Testing the harmonic approximation for a sech-type well in three-dimensional hyperbolic space

(a) A particle in three-dimensional hyperbolic space of curvature −1 has H = −∇² + V with V = −12 sech⁴r (ħ²/2m = 1), where r is the distance from a fixed point. E₀ is its lowest energy. Let C be the estimate of E₀ from the harmonic approximation at the minimum of V. Prove or refute the claim E₀ ≥ C.
(b) As in (a), with V = −20 sech⁴r.
(c) As in (a), with V = −60 sech⁴r.

Bounds are rounded outwards (lower ones down, upper ones up), and in the proof C is rounded towards E₀. Gaps and percentages come from the rounded numbers as printed.

(a) The ground state has no node, so work among radial states. Here ∇²ψ = ψ″ + 2ψ′ coth r, with weight sinh²r. Put y = sech²r ∈ (0, 1], so that y′ = −2y tanh r, tanh²r = 1 − y and V = −12y².

V is least at r = 0, where V ≈ −12 + 24r², a 3-dimensional oscillator. So C = −12 + 3√24 = 6√6 − 12 > 2.696.

The state ψ = (sech r)^a has ⟨yⁿ⁺¹⟩/⟨yⁿ⟩ = 2(a + n − 1)/(2a + 2n + 1), and kinetic energy 3a²/(2a + 1). So ⟨H⟩ = 3a²/(2a + 1) − 48a(a − 1)/((2a + 1)(2a + 3)), which has a minimum near a = 3.03, and a = 3 gives E₀ ≤ 27/7 − 32/7 = −5/7 < −0.714. That is less than C, so the claim is false.

A valid lower bound. For real W(r), integrating ‖ψ′ + Wψ‖² by parts gives H = A†A + U, with A = d/dr + W and U = V + div W − W², where div W = W′ + 2W coth r. As A†A ≥ 0, E₀ ≥ inf U, and a number lies under U if the difference can be written with no negative term. With W = (a + by) tanh r, U = 2a − a² + (a² − 2ab + a)y + (2ab − b² + 3b − 12)y² + b²y³, and inf U is largest near a = 2.34 and b = 1.46. For W = (7/3 + 22y/15) tanh r,
  div W = 14/3 + 7y/3 + 22y²/5 and W² = 49/9 + 7y/5 − 352y²/75 − 484y³/225
  U = −7/9 + 14y/15 − 218y²/75 + 484y³/225
  U + 163/200 = 67/1800 + 14y/15 − 218y²/75 + 484y³/225 = (484/225)y(y − 7/10)² + (118/1125)(y − 679/1180)² + 919/368750 ≥ 0
so E₀ ≥ −163/200 = −0.815.

So −0.815 ≤ E₀ ≤ −0.714, a gap of 5.8% of the binding energy (1.75 below the continuum at 1). Numerically (uncertified) E₀ ≈ −0.7538. On the same scale the lower bound misses it by 3.5%, and the upper by 2.3%. C ≈ 2.6969 lies above the numerical E₀ by 197% of that scale.

(b) Put y = sech²r ∈ (0, 1], so that y′ = −2y tanh r, tanh²r = 1 − y and V = −20y².

V is least at r = 0, where V ≈ −20 + 40r², a 3-dimensional oscillator. So C = −20 + 3√40 = 6√10 − 20 > −1.027.

The state ψ = (sech r)^a has ⟨yⁿ⁺¹⟩/⟨yⁿ⟩ = 2(a + n − 1)/(2a + 2n + 1), and kinetic energy 3a²/(2a + 1). So ⟨H⟩ = 3a²/(2a + 1) − 80a(a − 1)/((2a + 1)(2a + 3)), which has a minimum near a = 4.50, and a = 5 gives E₀ ≤ 75/11 − 1600/143 = −625/143 < −4.370. That is less than C, so the claim is false.

A valid lower bound. With W = (a + by) tanh r, U = 2a − a² + (a² − 2ab + a)y + (2ab − b² + 3b − 20)y² + b²y³, and inf U is largest near a = 3.35 and b = 1.87. For W = (67/20 + 19y/10) tanh r,
  div W = 67/10 + 67y/20 + 57y²/10 and W² = 4489/400 + 603y/400 − 228y²/25 − 361y³/100
  U = −1809/400 + 737y/400 − 259y²/50 + 361y³/100
  U + 227/50 = 7/400 + 737y/400 − 259y²/50 + 361y³/100 = (361/100)y(y − 259/361)² + (7/400 − 2267y/144400) ≥ 0
so E₀ ≥ −227/50 = −4.54.

So −4.540 ≤ E₀ ≤ −4.370, a gap of 3.1% of the binding energy (5.46 below the continuum at 1). Numerically (uncertified) E₀ ≈ −4.4590. On the same scale the lower bound misses it by 1.5%, and the upper by 1.6%. C ≈ −1.0263 lies above the numerical E₀ by 63% of that scale.

(c) Put y = sech²r ∈ (0, 1], so that y′ = −2y tanh r, tanh²r = 1 − y and V = −60y².

V is least at r = 0, where V ≈ −60 + 120r², a 3-dimensional oscillator. So C = −60 + 3√120 = 6√30 − 60 > −27.137.

The state ψ = (sech r)^a has ⟨yⁿ⁺¹⟩/⟨yⁿ⟩ = 2(a + n − 1)/(2a + 2n + 1), and kinetic energy 3a²/(2a + 1). So ⟨H⟩ = 3a²/(2a + 1) − 240a(a − 1)/((2a + 1)(2a + 3)), which has a minimum near a = 9.17, and a = 9 gives E₀ ≤ 243/19 − 5760/133 = −4059/133 < −30.518. That is less than C, so the claim is false.

A valid lower bound. With W = (a + by) tanh r, U = 2a − a² + (a² − 2ab + a)y + (2ab − b² + 3b − 60)y² + b²y³, and inf U is largest near a = 6.62 and b = 3.23. For W = (53/8 + 13y/4) tanh r,
  div W = 53/4 + 53y/8 + 39y²/4 and W² = 2809/64 − 53y/64 − 65y²/2 − 169y³/16
  U = −1961/64 + 477y/64 − 71y²/4 + 169y³/16
  U + 613/20 = 3/320 + 477y/64 − 71y²/4 + 169y³/16 = (169/16)y(y − 142/169)² + (3/320 − 43y/10816) ≥ 0
so E₀ ≥ −613/20 = −30.65.

So −30.650 ≤ E₀ ≤ −30.518, a gap of 0.45% of the zero-point energy (29.5). Numerically (uncertified) E₀ ≈ −30.5437. On the same scale the lower bound misses it by 0.36%, and the upper by 0.087%. C ≈ −27.1366 lies above the numerical E₀ by 12% of that scale.